Beyond T2 with three-electron density matrices: H₂NSH, (6e, 6o)

The model geometry is Cs, with these bond lengths in Å: N–S 1.70; N–H1, N–H2 1.01; S–H3 1.35. Angles: H1–N–S 113°, H3–S–N 98°. Dihedral: H1–N–S–H3 116°. H is the Coulomb Hamiltonian of 6 electrons in the 6 natural orbitals of a ¹A′ CASSCF/def2-SVP solution, with 10 inner orbitals (8 a′, 2 a″) kept full. This finite model is defined by its integrals in double precision, and its lower bounds say nothing about the continuum.

Orbitals (Cs labels; main atomic weights):
1 (a′): σ(N–H); N 2p 55%, H1/H2 1s 32%
2 (a″): σ(N–H); N 2p 60%, H1/H2 1s 39%
3 (a′): σ(N–S); N 2p 51%, S 3p 39%
4 (a′): σ*(N–S); S 3p 41%, N 2p 20%, non-valence 15%
5 (a′): σ*(N–H); H1/H2 1s 46%, N 2p 25%, non-valence 13%
6 (a″): σ*(N–H); H1/H2 1s 56%, N 2p 33%, non-valence 10%

The determinant Φ with occupations |222000⟩ lies at −453.5290 hartree. E is H's lowest singlet eigenvalue, in millihartree (mEh) from there, and −E will be called the correlation energy. How much of the gap that the two-electron conditions leave do the four three-electron conditions close, and which of them matter?

Energy bounds are rounded outwards (lower ones down, upper ones up). The gaps and percentages that follow come from the printed numbers.

⟨H⟩ is linear in the one- and two-electron density matrices (the moments), so its minimum under conditions that every state obeys is a lower bound, here certified in interval arithmetic. The minimizing moments are called the optimum. With annihilators a, occupations n = a†a and their total N, ⟨B†B⟩ ≥ 0 for any linear combination B of monomials aa (D), a†a† (Q) or a†a (G). For aaa (T1) or a†aa (T2), the three-electron terms cancel in ⟨B†B + BB†⟩ ≥ 0. The moments are spin-invariant, and obey the sum rules ⟨X(N − 6)⟩ = ⟨XS_z⟩ = 0 for X = 1 or a†a.

Full CI (95 ¹A′ functions) gives a state Ψ with the leading weights |222000⟩ 0.967, |220200⟩ 0.0081, |112011⟩ 0.0062, |202002⟩ 0.0040, |211101⟩ 0.0036, |022020⟩ 0.0036. Ψ proves E ≤ −74.3240 and is numerically exact, so a lower bound's gap to that is its own slack. With two-electron moments alone:
conditions | E ≥ | gap | gap over −E | seconds
DQG | −78.12 | 3.796 | 5.1% | 0.08
DQG+T1 | −75.333 | 1.009 | 1.4% | 0.1
DQG+T1+T2 | −74.5000 | 0.1760 | 0.24% | 0.6

T1 and T2 each ask only that a sum of two squares be positive. With three-electron moments as further unknowns, each square can be held positive alone: ⟨B†B⟩ ≥ 0 for B of type aaa (D3) and a†a†a† (Q3), which add up to T1, and a†aa (E3) and a†a†a (F3), which add up to T2. The sum rules, now also with X = a†a†aa, tie the 20 electron triples to the 15 pairs. The unknowns grow from 204 to 1,579, and the new conditions are matrices of these sizes, by spatial symmetry.
operators | a′ | a″
D3, Q3, spin 1/2 | 36 | 34
D3, Q3, spin 3/2 | 8 | 12
E3, F3, spin 1/2 | 112 | 104
E3, F3, spin 3/2 | 44 | 46

Each line below adds some of them to DQG+T1+T2. An eigenvalue is the least value of a condition's mean square over B with coefficients of norm 1, and the last column has those below −10⁻⁵ of the conditions left out, at the optimum found. That optimum is uncertified. Its three-electron moments do not enter ⟨H⟩ and need not be unique, so one violated inequality can sometimes be mended at no cost, even where the whole condition cannot.
added | E ≥ | gap over −E | share of the DQG+T1+T2 gap closed | seconds | eigenvalues
D3 and Q3 | −74.4999 | 0.24% | 0.1% | 3.6 | E3 −0.0011, F3 −0.0012
E3 | −74.3332 | 0.012% | 95% | 4.7 | Q3 −0.00002, F3 −0.00004
F3 | −74.3353 | 0.015% | 94% | 4.7 | D3 −0.00002, E3 −0.00004
E3 and F3 | −74.3261 | 0.0028% | 99% | 5.5 | –
all four | −74.3261 | 0.0028% | 99% | 5.9 | –

With D3 and Q3, the optimum violates F3, for example on orbitals 2 [σ(N–H)], 4 [σ*(N–S)] and 5, 6 [σ*(N–H)]. Take B₁ = a†₅↑a†₆↑a₂↓, B₂ = a†₄↑a†₆↑a₂↓ and B₃ = a†₂↑a†₆↑a₅↓.
rounded mean of | Ψ | optimum
B₁†B₁ = n₂↓(1−n₅↑)(1−n₆↑) = n₂↓ − n₂↓n₅↑ − n₂↓n₆↑ + n₂↓n₅↑n₆↑ | 0.977859 | 0.977627
B₂†B₂ = n₂↓(1−n₄↑)(1−n₆↑) | 0.973738 | 0.973525
B₃†B₃ = (1−n₂↑)n₅↓(1−n₆↑) | 0.000675 | 0.000660
B₁†B₂ = −n₂↓(1−n₆↑)a†₄↑a₅↑ | 0.000621 | 0.000633
B₁†B₃ = −(1−n₆↑)a†₂↑a†₂↓a₅↓a₅↑ | 0.024081 | 0.024114
B₂†B₃ = −(1−n₆↑)a†₂↑a†₂↓a₅↓a₄↑ | 0.008722 | 0.008700
For B = 3B₁ + B₂ − 112B₃, the last column gives ⟨B†B⟩ = 9×0.977627 + 0.973525 + 12544×0.000660 + 6×0.000633 − 672×0.024114 − 224×0.008700 = −0.098402, against 0.109235 in Ψ. T2 lets this pass, because the optimum's ⟨BB†⟩ is about 8.5, which makes up for it. Imposing this 3×3 block alone gains next to nothing.

The optima can be compared with Ψ. In this selection, n with no arrow counts both spins, and S is an orbital's spin.
rounded mean of | Ψ | all four | DQG+T1+T2 | DQG
n₁ | 1.980 | 1.980 | 1.980 | 1.978
n₂ | 1.979 | 1.979 | 1.979 | 1.977
n₃ | 1.974 | 1.974 | 1.974 | 1.972
n₄ | 0.026 | 0.026 | 0.027 | 0.028
n₅ | 0.020 | 0.020 | 0.021 | 0.022
n₆ | 0.020 | 0.020 | 0.020 | 0.022
a†₄↑a†₄↓a₃↓a₃↑ | −0.090 | −0.090 | −0.090 | −0.097
a†₆↑a†₆↓a₂↓a₂↑ | −0.064 | −0.064 | −0.065 | −0.070
a†₅↑a†₅↓a₁↓a₁↑ | −0.061 | −0.061 | −0.061 | −0.071
S₂·S₆ | −0.005 | −0.005 | −0.005 | −0.005
S₁·S₅ | −0.005 | −0.005 | −0.005 | −0.004

So −74.3261 ≤ E ≤ −74.3240. The three-electron conditions divide the gap by about 0.1760/0.0021 = 84, for 9.8 times the run time.